A ladder of bounds on the lowest ¹A′, ³A′ and ³A″ levels of BeLiHe⁷⁺ (isosceles triangle with apex angle 120°, R = 0.8 bohr)

Two electrons move in the continuum around fixed nuclei: Be and He are each a distance R from Li, at an angle of 120°, where R = 0.8. In atomic units Ĥ = h₁ + h₂ + 1/r₁₂, with h = −∇²/2 − 4/r_Be − 3/r_Li − 2/r_He. Energies omit the nuclear repulsion, 6/0.8 + 12/0.8 + 8/1.3856 ≈ 28.274. The point group is Cs, with Be at (0.56, 0, 0), Li at (−0.21, −0.22, 0) and He at (−0.79, 0.33, 0). In each of the sectors ¹A′ (totally symmetric), ³A′ and ³A″ (transforming like z), the levels are E₀ ≤ E₁ ≤ …, with each multiplet counted once. Enclose E₀.

Bounds are rounded outwards (lower ones and ρ down, upper ones up). Percentage gaps come from the printed numbers.

The simplest bound unites the centres. With the hydrogen-like g_A = −∇²/2 − 9/r_A, h = (4/9)g_Be + (1/3)g_Li + (2/9)g_He, so dropping the repulsion and filling each g's shells gives at least −81 for singlets (1s²) and −50.625 for triplets (1s 2s). The states of h below −1.97 are counted by the eigenvalues above 1 of its Birman–Schwinger kernel. Expanding that in 1950 Sturmians, with a bound on the rest, shows that eigenvalue number 30 is at most 0.973, so there are only 29: 19×a′ + 10×a″. Gaussian orbitals |i⟩ approximate those, and 8×a′ + 3×a″ more allow for correlation. Bounds on their residuals prove h ≥ Σ eᵢ|i⟩⟨i| − 1.97(1 − P), where P projects on all 40. These are the main ones used below, with their radius about the centre of charge, their mean inverse distance from each kind of centre (which shows where they sit) and their e:

orbital | √⟨r²⟩ | ⟨1/r_Be⟩ | ⟨1/r_Li⟩ | ⟨1/r_He⟩ | e
1a′ | 0.600 | 3.35 | 1.86 | 0.88 | −13.776
2a′ | 0.667 | 2.03 | 2.65 | 1.34 | −10.672
3a′ | 0.942 | 1.00 | 1.52 | 1.89 | −7.348
1a″ | 0.956 | 1.20 | 1.24 | 0.87 | −6.486
4a′ | 1.1 | 1.15 | 1.20 | 1.20 | −5.879
5a′ | 1.3 | 1.18 | 0.87 | 0.79 | −5.124
2a″ | 1.3 | 0.93 | 0.90 | 0.88 | −4.374
3a″ | 1.5 | 0.75 | 0.81 | 0.69 | −3.820

¹A′ has 27·28/2 (a′⊗a′) + 13·14/2 (a″⊗a″) = 469 configurations. ³A′ has 27·26/2 (a′⊗a′) + 13·12/2 (a″⊗a″) = 429 configurations. ³A″ has 27·13 (a′⊗a″) = 351 configurations. Without repulsion a configuration has its bare energy, the sum of its e. A state with an electron outside P is only known to lie above −13.776 − 1.97 = −15.746, a ceiling on every bound from these orbitals. Bazley's projection restores part of the repulsion: by Cauchy–Schwarz, 1/r₁₂ is at least the operator that is (Q r₁₂ Q)⁻¹ on a set Q of configurations and 0 elsewhere, so that replacement lowers every level.

Alone in Q, a configuration is lifted by 1/⟨r₁₂⟩, which is less than its true ⟨1/r₁₂⟩, while the others stay at their bare energies. The lowest few are:

sector | configuration | bare | ⟨r₁₂⟩ | bare + 1/⟨r₁₂⟩ | ⟨1/r₁₂⟩
¹A′ | (1a′)² | −13.776 − 13.776 = −27.552 | 0.6360 | −25.98 | 2.14
¹A′ | 1a′ 2a′ | −13.776 − 10.672 = −24.448 | 0.6833 | −22.98 | 2.10
¹A′ | (2a′)² | −10.672 − 10.672 = −21.344 | 0.8316 | −20.14 | 1.71
¹A′ | 1a′ 3a′ | −13.776 − 7.348 = −21.124 | 1.101 | −20.22 | 1.20
³A′ | 1a′ 2a′ | −13.776 − 10.672 = −24.448 | 0.9892 | −23.44 | 1.15
³A′ | 1a′ 3a′ | −13.776 − 7.348 = −21.124 | 1.177 | −20.27 | 0.989
³A′ | 1a′ 4a′ | −13.776 − 5.879 = −19.655 | 1.204 | −18.82 | 1.01
³A′ | 1a′ 5a′ | −13.776 − 5.124 = −18.900 | 1.297 | −18.13 | 0.894
³A″ | 1a′ 1a″ | −13.776 − 6.486 = −20.262 | 1.072 | −19.33 | 1.09
³A″ | 1a′ 2a″ | −13.776 − 4.374 = −18.150 | 1.382 | −17.43 | 0.867
³A″ | 1a′ 3a″ | −13.776 − 3.820 = −17.596 | 1.523 | −16.94 | 0.760
³A″ | 2a′ 1a″ | −10.672 − 6.486 = −17.158 | 1.104 | −16.25 | 1.06

With Q made of all configurations of the lowest orbitals (21 s in all), each sector's first two levels are bounded as follows:

orbitals | size of Q in ¹A′ | E₀ ≥ | E₁ ≥ | size of Q in ³A′ | E₀ ≥ | E₁ ≥ | size of Q in ³A″ | E₀ ≥ | E₁ ≥
1 | 1 | −25.980 | −24.448 | 0 | −24.448 | −21.124 | 0 | −20.262 | −18.150
2 | 3 | −25.898 | −22.890 | 1 | −23.438 | −21.124 | 0 | −20.262 | −18.150
3 | 6 | −25.887 | −22.864 | 3 | −23.426 | −20.262 | 0 | −20.262 | −18.150
4 | 7 | −25.882 | −22.864 | 3 | −23.426 | −20.262 | 3 | −19.329 | −18.150
6 | 16 | −25.842 | −22.813 | 10 | −23.403 | −20.245 | 5 | −19.318 | −18.150
9 | 31 | −25.832 | −22.787 | 22 | −23.389 | −20.237 | 14 | −19.302 | −17.596
13 | 55 | −25.827 | −22.784 | 42 | −23.389 | −20.220 | 36 | −19.277 | −17.410
29 | 245 | −25.810 | −22.759 | 216 | −23.378 | −20.209 | 190 | −19.265 | −17.378
34 | 342 | −25.759 | −22.700 | 308 | −23.351 | −20.194 | 253 | −19.254 | −17.353
40 | 469 | −25.695 | −22.602 | 429 | −23.337 | −20.173 | 351 | −19.224 | −17.347

For a normalized ψ of K symmetrized correlated Gaussians, λ = ⟨Ĥ⟩ is an upper bound and r = (Ĥ − λ)ψ is the residual. If λ < ρ ≤ E₁, then (Ĥ − E₀)(Ĥ − ρ) ≥ 0, which gives Temple's E₀ ≥ λ − ‖r‖²/(ρ − λ). Even with half its kinetic energy, h is certified to stay above −24. So with T the electrons' kinetic energy and any s > 0, Ĥ + c ≥ (T + s)/2 for c = 48 + s/2. Dividing the product by Ĥ + c discounts the residual's short wavelengths, and gives the weighted bound E₀ ≥ λ − μ(ρ + c)/(ρ − λ) for a certified μ ≥ 2⟨r|(T + s)⁻¹|r⟩. Both norms are rounded up far enough to cover the rounding of λ.

¹A′ has ρ = −22.602, s = 10 and c = 53:

K | λ | ‖r‖² | μ | Temple's bound | weighted bound | seconds
4 | −25.147 | 87.8 | 0.637 | −59.7 | −32.756 | 0.09
8 | −25.434 | 64.7 | 0.237 | −48.3 | −27.978 | 0.2
16 | −25.519 | 39.8 | 0.0636 | −39.2 | −26.182 | 0.4
32 | −25.544 | 19.5 | 0.0137 | −32.18 | −25.686 | 0.9
64 | −25.5492 | 8.96 | 0.00183 | −28.59 | −25.5681 | 2.6
128 | −25.54987 | 3.96 | 0.000200 | −26.90 | −25.55194 | 6.6
256 | −25.549941 | 1.39 | 2.15×10⁻⁵ | −26.022 | −25.550163 | 25

In the last row ρ − λ = 2.947941, so the weighted bound subtracts 2.15×10⁻⁵·30.398/2.947941 ≤ 0.000222.

³A′ has ρ = −20.173, s = 10 and c = 53:

K | λ | ‖r‖² | μ | Temple's bound | weighted bound | seconds
4 | −22.944 | 81.9 | 0.505 | −52.6 | −28.927 | 0.05
8 | −23.149 | 71.2 | 0.248 | −47.1 | −25.885 | 0.1
16 | −23.247 | 41.7 | 0.0709 | −36.9 | −24.005 | 0.3
32 | −23.277 | 19.8 | 0.0119 | −29.66 | −23.403 | 0.6
64 | −23.2818 | 9.35 | 0.00170 | −26.29 | −23.2998 | 1.7
128 | −23.28249 | 3.81 | 0.000192 | −24.51 | −23.28452 | 6.0
256 | −23.282553 | 1.21 | 2.50×10⁻⁵ | −23.672 | −23.282817 | 24

In the last row ρ − λ = 3.109553, so the weighted bound subtracts 2.50×10⁻⁵·32.827/3.109553 ≤ 0.000264.

³A″ has ρ = −17.347, s = 10 and c = 53:

K | λ | ‖r‖² | μ | Temple's bound | weighted bound | seconds
4 | −18.944 | 49.6 | 0.345 | −50.1 | −26.647 | 0.1
8 | −19.112 | 32.7 | 0.124 | −37.7 | −21.617 | 0.2
16 | −19.170 | 20.5 | 0.0353 | −30.5 | −19.861 | 0.5
32 | −19.185 | 11.4 | 0.00850 | −25.39 | −19.350 | 1.1
64 | −19.1889 | 5.15 | 0.00185 | −21.99 | −19.2248 | 3.0
128 | −19.18963 | 2.25 | 0.000380 | −20.42 | −19.19699 | 11
256 | −19.18974 | 1.15 | 9.43×10⁻⁵ | −19.814 | −19.19157 | 43

In the last row ρ − λ = 1.84274, so the weighted bound subtracts 9.43×10⁻⁵·35.653/1.84274 ≤ 0.00183.

Here are the lower bounds together. In brackets is each one's gap to the best upper bound, relative to the ionization energy (the ion's ground energy, from a separate trial function, less this level's upper bound: −13.757 + 25.549 = 11.792 for ¹A′, −13.757 + 23.282 = 9.525 for ³A′, −13.757 + 19.189 = 5.432 for ³A″).

method | ¹A′ | ³A′ | ³A″
united centres | −81 (470%) | −50.625 (287%) | −50.625 (579%)
bare | −27.552 (17%) | −24.448 (12%) | −20.262 (20%)
Bazley, one configuration | −25.980 (3.6%) | −23.438 (1.6%) | −19.330 (2.6%)
Bazley, 40 orbitals | −25.695 (1.2%) | −23.337 (0.57%) | −19.224 (0.63%)
Temple | −26.022 (4.0%) | −23.672 (4.1%) | −19.814 (11%)
weighted | −25.550163 (0.0019%) | −23.282817 (0.0028%) | −19.19157 (0.034%)
E₀ ∈ | [−25.550163, −25.549941] | [−23.282817, −23.282553] | [−19.19157, −19.18974]

³A′ − ¹A′ is in [2.267124, 2.267610], and the first row whose bound on ³A′ proves that order is "bare". ³A″ − ¹A′ is in [6.358371, 6.360423], and the first row whose bound on ³A″ proves that order is "bare". Adding at least 28.273 for the centres puts ¹A′ above 2.722, at least 16.319 above separated ground-state Be²⁺ + Li³⁺ + He²⁺ (at most −(4 − 5/16)² ≤ −13.597, by a screened 1s² trial function). Adding at least 28.273 for the centres puts ³A′ above 4.990, at least 17.490 above separated ground-state Be³⁺ + Li²⁺ + He²⁺ (−8 − 9/2 = −12.5). The lowest triplet is ³A′, as the same methods give ³A″ ≥ −19.19157. The last trial functions have these means, which are not bounds (Σ runs over the electrons, and equivalent centres are averaged):

state | kinetic energy | r₁₂ | 1/r₁₂ | Σ1/r_Be | Σ1/r_Li | Σ1/r_He
¹A′ | 12.425 | 0.730 | 1.807 | 6.012 | 3.998 | 1.871
³A′ | 14.576 | 1.03 | 1.104 | 5.304 | 4.405 | 2.267
³A″ | 10.197 | 1.15 | 1.017 | 4.437 | 3.046 | 1.759